Contact forces on a line: energy bounds for AAB, AAC and AABC with masses 6 : 1 : 4

Particles on a continuous line, at zero total momentum, have H = Σpᵢ²/2mᵢ − Σgᵢⱼ δ(xᵢ − xⱼ), with ħ = 1, masses m_A = 6, m_B = 1 and m_C = 4, and couplings g_AA = 2, g_AB = 2, g_AC = 2 and g_BC = −1. Like particles are bosons. Bound the bottom E of the spectrum of AAB, AAC and AABC, and test its stability.

Bounds given as decimals are rounded outwards (lower ones down, upper ones up), and decimal values of ε down. Percentages come from the printed numbers.

Pairs. If the kinetic energy is shared out as Σaᵢⱼpᵢⱼ², with pᵢⱼ conjugate to xᵢ − xⱼ, each attractive pair contributes at least −g²/4a. With μ the reduced mass, the naive a = 1/[2μ(N − 1)], for N particles, drops the pairs' overall motion, and Hall and Post's a = (mᵢ + mⱼ)/(2μΣm) does not. Their optimized version also mixes spectators' momenta into each pᵢⱼ (particles are numbered alphabetically). Percentages are gaps to the best upper bound, relative to its size.
For AAB, the attractive pairs AA and AB get a = (1/12, 7/24) and E ≥ −12 + 2 × (−24/7) = −132/7 (58%), or a = (2/13, 49/156) and E ≥ −13/2 + 2 × (−156/49) = −1261/98 (7.8%). With p₁₂ = (p₁ − p₂)/2 and p₁₃ = (p₁ − p₃)/2 + (3/8)p₂, the shares can be a = (0.15703, 0.30814), rounded down, and E ≥ −12.86 (7.8%).
For AAC, the attractive pairs AA and AC get a = (1/12, 5/48) and E ≥ −12 + 2 × (−48/5) = −156/5 (50%), or a = (1/8, 25/192) and E ≥ −8 + 2 × (−192/25) = −584/25 (12%). With p₁₂ = (p₁ − p₂)/2 and p₁₃ = (p₁ − p₃)/2 + (1/12)p₂, the shares can be a = (0.12049, 0.13296), rounded down, and E ≥ −23.35 (12%).
For AABC, the attractive pairs AA, AB and AC get a = (1/18, 7/36, 5/72) and E ≥ −18 + 2 × (−36/7) + 2 × (−72/5) = −1998/35 (130%), or a = (2/17, 49/204, 25/204) and E ≥ −17/2 + 2 × (−204/49) + 2 × (−204/25) ≥ −33.15 (33%). With p₁₂ = (p₁ − p₂)/2, p₁₃ = (p₁ − p₃)/2 + (111/266)p₂ + (115/266)p₄ and p₁₄ = (p₁ − p₄)/2 + (5/54)p₂ + (1/6)p₃, the shares can be a = (0.11915, 0.29185, 0.13108), rounded down, and E ≥ −30.51 (23%).

Orderings. Cut space into the orderings of the particles, and split each contact's g into shares y and y′ for the two orderings that meet there. In one ordering, give the particles numbers u that step up by y from left to right. Completing the squares |∂ᵢΨ + 2mᵢuᵢΨ|², with Σmu shifted to 0, absorbs those shares and leaves the energy ε = −2[Σmu² − (Σmu)²/Σm], so E ≥ min ε. One choice is y = g/2. Another is Barta's, 2mᵢuᵢ = −∂ᵢ ln ψ for ψ = exp(−Σκᵢⱼ|xᵢ − xⱼ|) with κ = μg, and then ε is ψ's local energy. Mirror images are counted together.
For AAB, κ = 6 (AA) and 12/7 (AB).
ordering | ε for y = g/2 | 2mu from ψ | its ε
AAB | −132/13 | −54/7, 30/7, 24/7 | −606/49
ABA | −24 | −54/7, 0, 54/7 | −486/49
Halving is limited by ABA, where u = (0, 1, 2) and E ≥ −2[25 − 13²/13] = −24 (101%). Barta's choice is limited by AAB, and gives E ≥ −606/49 (3.6%).
For AAC, κ = 6 (AA) and 24/5 (AC).
ordering | ε for y = g/2 | 2mu from ψ | its ε
AAC | −39/2 | −54/5, 6/5, 48/5 | −534/25
ACA | −24 | −54/5, 0, 54/5 | −486/25
Halving is limited by ACA, where u = (0, 1, 2) and E ≥ −2[28 − 16²/16] = −24 (16%). Barta's choice is limited by AAC, and gives E ≥ −534/25 (2.8%).
For AABC, κ = 6 (AA), 12/7 (AB), 24/5 (AC) and −4/5 (BC).
ordering | ε for y = g/2 | 2mu from ψ | its ε
AABC | −254/17 | −438/35, −18/35, 148/35, 44/5 | −31.70
AACB | −344/17 | −438/35, −18/35, 52/5, 92/35 | −30.05
ABAC | −824/17 | −438/35, 4/5, 102/35, 44/5 | −23.76
ABCA | −239/17 | −438/35, 4/5, −4/5, 438/35 | −26.51
ACAB | −536/17 | −438/35, 4/5, 318/35, 92/35 | −23.47
BAAC | −444/17 | −92/35, −318/35, 102/35, 44/5 | −20.73
Halving is limited by ABAC, where u = (0, 1, 2, 3) and E ≥ −2[61 − 25²/17] = −824/17 (95%). Barta's choice is limited by AABC, and gives E ≥ −31.70 (28%).

Best shares. Maximizing min ε, with y + y′ ≥ g at each contact, is a convex problem, whose solution is rounded here. The last column compares its multipliers with the orderings' probabilities in the best one-term trial state, each rounded so that they add up to 1. For AAB:
ordering | y | ε | probability
AAB | 1, 1.295 | −11.95 | 0.836 / 0.825
ABA | 0.705, 0.705 | −11.93 | 0.164 / 0.175
So E ≥ −11.95, and with six decimals in y, E ≥ −11.946 (0.12%, 0.05 s).
For AAC:
ordering | y | ε | probability
AAC | 1, 1.069 | −20.78 | 0.703 / 0.698
ACA | 0.931, 0.931 | −20.81 | 0.297 / 0.302
So E ≥ −20.81, and with six decimals in y, E ≥ −20.7800 (0.026%, 0.01 s).
For AABC:
ordering | y | ε | probability
AABC | 1, 1.869, −1.002 | −24.95 | 0.083 / 0.074
AACB | 1, 1.138, 0.002 | −24.95 | 0.258 / 0.240
ABAC | 1.2, 0.131, 0.876 | −24.93 | 0.073 / 0.074
ABCA | 1.399, −0.5, 1.124 | −24.96 | 0.055 / 0.056
ACAB | 0.992, 0.862, 0.601 | −24.96 | 0.235 / 0.240
BAAC | 0.8, 1, 1.008 | −24.94 | 0.296 / 0.316
So E ≥ −24.96, and with six decimals in y, E ≥ −24.945 (0.37%, 0.03 s).

Upper bounds. The state exp(−Σ c × gap between neighbours) is continuous if each rate c depends only on the two groups that the gap separates, and an ordering then has weight Π1/c, as does its mirror image.
For AAB, ψ has c = 54/7 (A|AB) and 24/7 (B|AA), and the weighted mean of its ε gives E ≤ −918/77. Rates (7.8, 3.3) give −11.929, and a sum of six such terms gives −11.932 (0.2 s).
For AAC, ψ has c = 54/5 (A|AC) and 48/5 (C|AA), and the weighted mean of its ε gives E ≤ −270/13. Rates (11, 9.5) give −20.7705, and a sum of six such terms gives −20.7746 (0.06 s).
For AABC, ψ has c = 438/35 (A|ABC), 92/35 (B|AAC), 44/5 (C|AAB), 456/35 (AA|BC) and 82/7 (AB|AC), and the weighted mean of its unrounded ε gives E ≤ −24.67. Rates (12, 2.8, 9.1, 12, 12) give −24.761, and a sum of six such terms gives −24.853 (2.6 s).

Result. The same method bounds the fragments, whose energies are the break-up thresholds. For AAB, −11.946 ≤ E ≤ −11.932. The thresholds obey E(AA) ≥ −6 and E(AB) ≥ −12/7, so AAB is stable by at least 5.9. For AAC, −20.7800 ≤ E ≤ −20.7746. The thresholds obey E(AA) ≥ −6 and E(AC) ≥ −24/5, so AAC is stable by at least 14. For AABC, −24.945 ≤ E ≤ −24.853. The thresholds obey E(AAC) ≥ −20.780, E(AAB) ≥ −11.946, E(AC) + E(AB) ≥ −6.515 and E(BC) + E(AA) ≥ −6.000, and the rest are no lower than the last, so AABC is stable by at least 4.0.